Where Temple's bound loses for ¹A₁′, ³E₁′ and ³A₂″ in H₇⁵⁺ (pentagonal bipyramid, R = 2 bohr)

Two electrons move in the continuum around fixed nuclei: H(1) and H(2) are the poles of a pentagonal bipyramid with every edge R, and H(3), H(4), H(5), H(6) and H(7) go round its equator, where R = 2. In atomic units Ĥ = h₁ + h₂ + 1/r₁₂, with h = −∇²/2 − 1/r_H(1) − 1/r_H(2) − 1/r_H(3) − 1/r_H(4) − 1/r_H(5) − 1/r_H(6) − 1/r_H(7). Energies omit the nuclear repulsion, 15·1/2 + 1/2.103 + 5·1/3.236 ≈ 9.521. The point group is D5h, with H(1) at (0, 0, 1.05) and H(3) at (1.70, 0, 0) and the others placed by symmetry. In each of the sectors ¹A₁′ (totally symmetric), ³E₁′ (transforming like x) and ³A₂″ (transforming like z), the levels are E₀ ≤ E₁ ≤ …, with each multiplet counted once. How is a trial function's residual spread over kinetic energy, and what does weighting it gain?

Bounds are rounded outwards (lower ones and ρ down, upper ones up), and gaps and percentages come from the printed numbers. Gaps, w and w·m are rounded up, and shares of ‖r‖² down.

Certified lower bounds on the levels of h include −3.860 (1a₁′), −3.090 (1e₁′), −2.973 (1a₂″), −2.473 (2a₁′), −1.692 (2a₂″) and −1.687 (2e₁′). Their sums bound the levels of Ĥ, as the repulsion is positive. Bazley's projection, 1/r₁₂ ≥ (Q r₁₂ Q)⁻¹ with Q spanned by the pairs of 34 orbitals, restores part of it:

sector | some low configurations without repulsion | Bazley's E₀ ≥ | Bazley's E₁ ≥
¹A₁′ | (1a₁′)² −7.720, 1a₁′ 2a₁′ −6.333, (1e₁′)² −6.180 | −7.083 | −5.853
³E₁′ | 1a₁′ 1e₁′ −6.950, 1e₁′ 2a₁′ −5.563, 1a₁′ 2e₁′ −5.547 | −6.500 | −5.212
³A₂″ | 1a₁′ 1a₂″ −6.833, 1a₁′ 2a₂″ −5.552, 1a₂″ 2a₁′ −5.446 | −6.351 | −5.203

For a normalized ψ of K symmetrized correlated Gaussians, λ = ⟨Ĥ⟩ is an upper bound and r = (Ĥ − λ)ψ is the residual. If λ < ρ ≤ E₁, then (Ĥ − E₀)(Ĥ − ρ) ≥ 0, which gives Temple's E₀ ≥ λ − ‖r‖²/(ρ − λ). Even with half its kinetic energy, h is certified to stay above −4.4. So with T the electrons' kinetic energy and any s > 0, Ĥ + c ≥ (T + s)/2 for c = 8.8 + s/2. Dividing the product by Ĥ + c discounts the residual's short wavelengths, and gives the weighted bound E₀ ≥ λ − μ(ρ + c)/(ρ − λ) for a certified μ ≥ 2⟨r|(T + s)⁻¹|r⟩. Both norms are rounded up far enough to cover the rounding of λ.

Both norms come from m(t) = ⟨r|exp(−tT)|r⟩, in which kinetic energies above about 1/t are damped: ‖r‖² = m(0), and μ must be at least 2∫exp(−st)m(t)dt over t > 0. That integrand is convex, so trapezoids overestimate it, and any μ ≥ Σ w·m will do. The weight w is exp(−st) times the lengths of the intervals beside t, with 2/s for the unbounded one. Each sector's first table has m for several bases, and that sum for the largest, all rounded up. Its second compares some smaller bases' gaps with their error, estimated by the height δ of their λ above the best one.

¹A₁′ has ρ = −5.853, s = 1 and c = 9.3:

t | m, K = 4 | m, K = 16 | m, K = 64 | w | w·m
0 | 0.738 | 0.189 | 0.0363 | 0.000100 | 3.63×10⁻⁶
0.0001 | not computed | not computed | 0.00256 | 0.000500 | 1.28×10⁻⁶
0.0005 | not computed | 0.0536 | 0.00106 | 0.00190 | 2.02×10⁻⁶
0.002 | 0.462 | 0.0186 | 0.000442 | 0.00949 | 4.20×10⁻⁶
0.01 | 0.238 | 0.00725 | 0.000135 | 0.0476 | 6.43×10⁻⁶
0.05 | 0.0493 | 0.00223 | 2.70×10⁻⁵ | 0.181 | 4.89×10⁻⁶
0.2 | 0.00848 | 0.000369 | 3.41×10⁻⁶ | 0.778 | 2.66×10⁻⁶
1 | 0.000846 | 1.31×10⁻⁵ | 1.90×10⁻⁷ | 1.04 | 1.98×10⁻⁷

The sum is at most 2.54×10⁻⁵. With μ = 2.54×10⁻⁵ and λ = −7.0630594 the gap is 2.54×10⁻⁵·3.447/1.2100594 ≤ 0.0000724, against Temple's 0.0363/1.2100594 ≤ 0.0300. So E₀ ∈ [−7.0631318, −7.0630594].

K | λ | δ | ‖r‖² | μ | Temple gap/δ | weighted gap/δ
1 | −6.946 | 0.117 | 1.14 | 0.222 | 8.9 | 6.0
2 | −7.019 | 0.0441 | 1.03 | 0.105 | 20 | 7.0
4 | −7.0489 | 0.0142 | 0.738 | 0.0338 | 43 | 6.9
8 | −7.0602 | 0.00286 | 0.320 | 0.00658 | 93 | 6.6
16 | −7.06249 | 0.000569 | 0.189 | 0.00143 | 275 | 7.2

³E₁′ has ρ = −5.212, s = 2 and c = 9.8:

t | m, K = 4 | m, K = 16 | m, K = 64 | w | w·m
0 | 0.589 | 0.193 | 0.0480 | 0.000100 | 4.80×10⁻⁶
0.0001 | not computed | not computed | 0.00589 | 0.000500 | 2.95×10⁻⁶
0.0005 | not computed | 0.0633 | 0.00229 | 0.00190 | 4.36×10⁻⁶
0.002 | 0.311 | 0.0291 | 0.000931 | 0.00947 | 8.82×10⁻⁶
0.01 | 0.139 | 0.0111 | 0.000275 | 0.0471 | 1.30×10⁻⁵
0.05 | 0.0367 | 0.00316 | 6.89×10⁻⁵ | 0.172 | 1.19×10⁻⁵
0.2 | 0.00819 | 0.000548 | 1.13×10⁻⁵ | 0.637 | 7.20×10⁻⁶
1 | 0.000724 | 2.99×10⁻⁵ | 6.12×10⁻⁷ | 0.244 | 1.50×10⁻⁷

The sum is at most 5.32×10⁻⁵. With μ = 5.32×10⁻⁵ and λ = −6.491785 the gap is 5.32×10⁻⁵·4.588/1.279785 ≤ 0.000191, against Temple's 0.0480/1.279785 ≤ 0.0376. So E₀ ∈ [−6.491976, −6.491785].

K | λ | δ | ‖r‖² | μ | Temple gap/δ | weighted gap/δ
1 | −6.388 | 0.104 | 1.08 | 0.170 | 8.8 | 6.4
2 | −6.450 | 0.0418 | 0.837 | 0.0721 | 16 | 6.4
4 | −6.4805 | 0.0113 | 0.589 | 0.0225 | 41 | 7.2
8 | −6.4876 | 0.00419 | 0.388 | 0.00853 | 73 | 7.3
16 | −6.49096 | 0.000825 | 0.193 | 0.00192 | 183 | 8.3

³A₂″ has ρ = −5.203, s = 2 and c = 9.8:

t | m, K = 4 | m, K = 16 | m, K = 64 | w | w·m
0 | 0.617 | 0.178 | 0.0299 | 2.00×10⁻⁵ | 5.98×10⁻⁷
2×10⁻⁵ | not computed | not computed | 0.00626 | 0.000100 | 6.26×10⁻⁷
0.0001 | not computed | not computed | 0.00224 | 0.000480 | 1.08×10⁻⁶
0.0005 | not computed | 0.0471 | 0.000725 | 0.00190 | 1.38×10⁻⁶
0.002 | 0.311 | 0.0205 | 0.000266 | 0.00947 | 2.52×10⁻⁶
0.01 | 0.138 | 0.00662 | 8.83×10⁻⁵ | 0.0471 | 4.16×10⁻⁶
0.05 | 0.0380 | 0.00159 | 2.12×10⁻⁵ | 0.172 | 3.65×10⁻⁶
0.2 | 0.00631 | 0.000228 | 3.00×10⁻⁶ | 0.637 | 1.92×10⁻⁶
1 | 0.000386 | 1.25×10⁻⁵ | 1.46×10⁻⁷ | 0.244 | 3.57×10⁻⁸

The sum is at most 1.60×10⁻⁵. With μ = 1.60×10⁻⁵ and λ = −6.3415174 the gap is 1.60×10⁻⁵·4.597/1.1385174 ≤ 0.0000647, against Temple's 0.0299/1.1385174 ≤ 0.0263. So E₀ ∈ [−6.3415821, −6.3415174].

K | λ | δ | ‖r‖² | μ | Temple gap/δ | weighted gap/δ
1 | −6.224 | 0.118 | 1.17 | 0.183 | 9.7 | 7.0
2 | −6.298 | 0.0435 | 0.905 | 0.0722 | 19 | 7.0
4 | −6.3310 | 0.0105 | 0.617 | 0.0215 | 52 | 8.3
8 | −6.3381 | 0.00342 | 0.373 | 0.00721 | 96 | 8.5
16 | −6.34106 | 0.000457 | 0.178 | 0.00111 | 342 | 9.8

At most 2.72 m(t) of ‖r‖² can lie at kinetic energies T < 1/t, so the rest lies higher. That share is shown for the largest basis, using a lower bound on its ‖r‖². The table also gives the factors by which the error and the two norms fall as K grows, and the enclosure's width relative to the ionization energy (the ion's ground energy, from a separate trial function, less this level's upper bound: −3.859 + 7.063 = 3.204 for ¹A₁′, −3.859 + 6.491 = 2.632 for ³E₁′, −3.859 + 6.341 = 2.482 for ³A₂″).

sector | share of ‖r‖² | K | δ falls by | μ by | ‖r‖² by | width | seconds for the largest basis
¹A₁′ | 1 − 2.72·0.00256/0.0361 ≥ 80% at T > 10000 | 4 → 16 | 25 | 24 | 3.9 | 0.0023% | 99
³E₁′ | 1 − 2.72·0.00229/0.0478 ≥ 86% at T > 2000 | 4 → 16 | 14 | 12 | 3.1 | 0.0073% | 96
³A₂″ | 1 − 2.72·0.00224/0.0297 ≥ 79% at T > 10000 | 4 → 16 | 23 | 19 | 3.5 | 0.0026% | 89